The transverse-field Ising model on a polyhedron of 8 triangles and 8 quadrilaterals, at Γ = 1.5

With Pauli matrices on 14 sites, H = C − Γ Σ Xᵢ and C = Σ J ZᵢZⱼ over 28 bonds:
J = 1 on the path 1–2–…–14, 1–3, 1–5, 1–9, 2–4, 2–8, 3–5, 4–7, 6–9, 6–11, 7–12, 8–14, 10–13, 10–14, 11–13, 12–14
Bound the lowest energy E₀.

Bounds are rounded outwards (lower ones down, upper ones up), and the values g(b) are rounded down before they are summed. Errors come from the printed bounds.

C is least, −20, in 8 configurations, such as {1,4,6,8,10,12} down, which frustrates 2–3, 3–5, 11–13, 13–14. So −20 − 14×1.5 = −41 ≤ E₀ ≤ −21, the energy with every X = 1. Give each site half of its bonds' energy, of size at most ½Σ|J|. Xᵢ anticommutes with that, so E₀ ≥ −14×√(1.5² + 2²) ≥ −35.000. That ignores frustration. Sharing out only 0.75C, and bounding the rest by C's minimum, E₀ ≥ −0.25×20 − 14×√(1.5² + 1.5²) ≥ −34.699.

No off-diagonal element is positive, so E₀ ≥ min Hψ/ψ over configurations, for any ψ > 0 (Barta). Take ψ = r^(C/2) with r = 0.773. If flipping site i raises C by 2bᵢ, then Hψ/ψ = Σ g(bᵢ) with g(b) = −b/2 − 1.5×0.773ᵇ, which is at least −2.536 at b = 4, −1.897 at 2, −1.5 at 0, −1.511 at −2, −2.202 at −4. The worst configuration at each value of C:
C | configurations | down spins of the worst | Hψ/ψ
−20 | 8 | {1,4,6,8,10,12} | 8g(4) + 4g(2) + 2g(0) ≥ −30.876
−16 | 32 | {1,3,6,8,10,12} | 5g(4) + 7g(2) + g(0) + g(−2) ≥ −28.97
−12 | 264 | {1,4,6,8,10} | 6g(4) + 3g(2) + 3g(0) + g(−2) + g(−4) ≥ −29.12
−8 | 1424 | {1,3,6,8,10} | 4g(4) + 4g(2) + 3g(0) + 2g(−2) + g(−4) ≥ −27.456
−4 | 4306 | {1,4,6,8} | 4g(4) + 4g(2) + g(0) + 2g(−2) + 3g(−4) ≥ −28.86
0 | 4976 | {1,3,6,8} | 2g(4) + 5g(2) + g(0) + 3g(−2) + 3g(−4) ≥ −27.196
4 | 3400 | {1,4,6} | 3g(4) + g(2) + 4g(0) + g(−2) + 5g(−4) ≥ −28.026
8 | 1392 | {1,3,6} | g(4) + 3g(2) + 2g(0) + 3g(−2) + 5g(−4) ≥ −26.77
12 | 436 | {1,4} | 2g(4) + 3g(0) + 2g(−2) + 7g(−4) ≥ −28.008
16 | 112 | {1,3} | 2g(2) + 2g(0) + 2g(−2) + 8g(−4) ≥ −27.432
20 | 32 | {1} | g(4) + 4g(−2) + 9g(−4) ≥ −28.398
28 | 2 | {} | 14g(−4) ≥ −30.828
So Barta's bound is E₀ ≥ −30.876.

The eigenvector certifies −27.44078 ≤ E₀ ≤ −27.44077. It has mean X ≈ 0.57, and weight ≈ 0.43 on the 8 minima of C. Optimized Barta and Rayleigh bounds, with sizes counted after symmetry, and errors from that upper end relative to the 6.44077 that it gains below −21:
  log ψ ∝ C (1 parameter): −30.865 (53%) and −26.583 (13%)
  a weight per bond (4 parameters): −30.154 (42%) and −26.824 (9.6%)
  + ZᵢZⱼ at distance 2 (9 parameters, 0.2 s): −28.151 (11%) and −27.261 (2.8%)
  + all ZᵢZⱼ (14 parameters, 0.1 s): −27.983 (8.4%) and −27.324 (1.8%)
  + any function of each bᵢ (20 parameters, 0.4 s): −27.682 (3.7%) and −27.395 (0.71%)
Minimizing ⟨H⟩ subject only to ⟨O†O⟩ ≥ 0 needs no enumeration. It gives −28.087 (10%; 45 moments) with O spanned by 1 and single Paulis, −28.087 (10%; 102 moments) with bond ZZ too and −27.522 (1.3%; 692 moments, 3 s) with all bond strings.

The two simple lower bounds at other fields, each retuned, with wC shared out among the sites and the rest bounded by C's minimum:
Γ | w | anticommutation ≥ | r | Barta ≥ | E₀ ≤
0.25 | 0.15 | −22.47 | 0.52 | −20.92 | −20.62
1 | 0.5 | −29.80 | 0.7133 | −26.11 | −23.96
3 | 1 | −50.48 | 0.8618 | −48.16 | −44.31
10 | 1 | −142.78 | 0.9525 | −142.14 | −140.67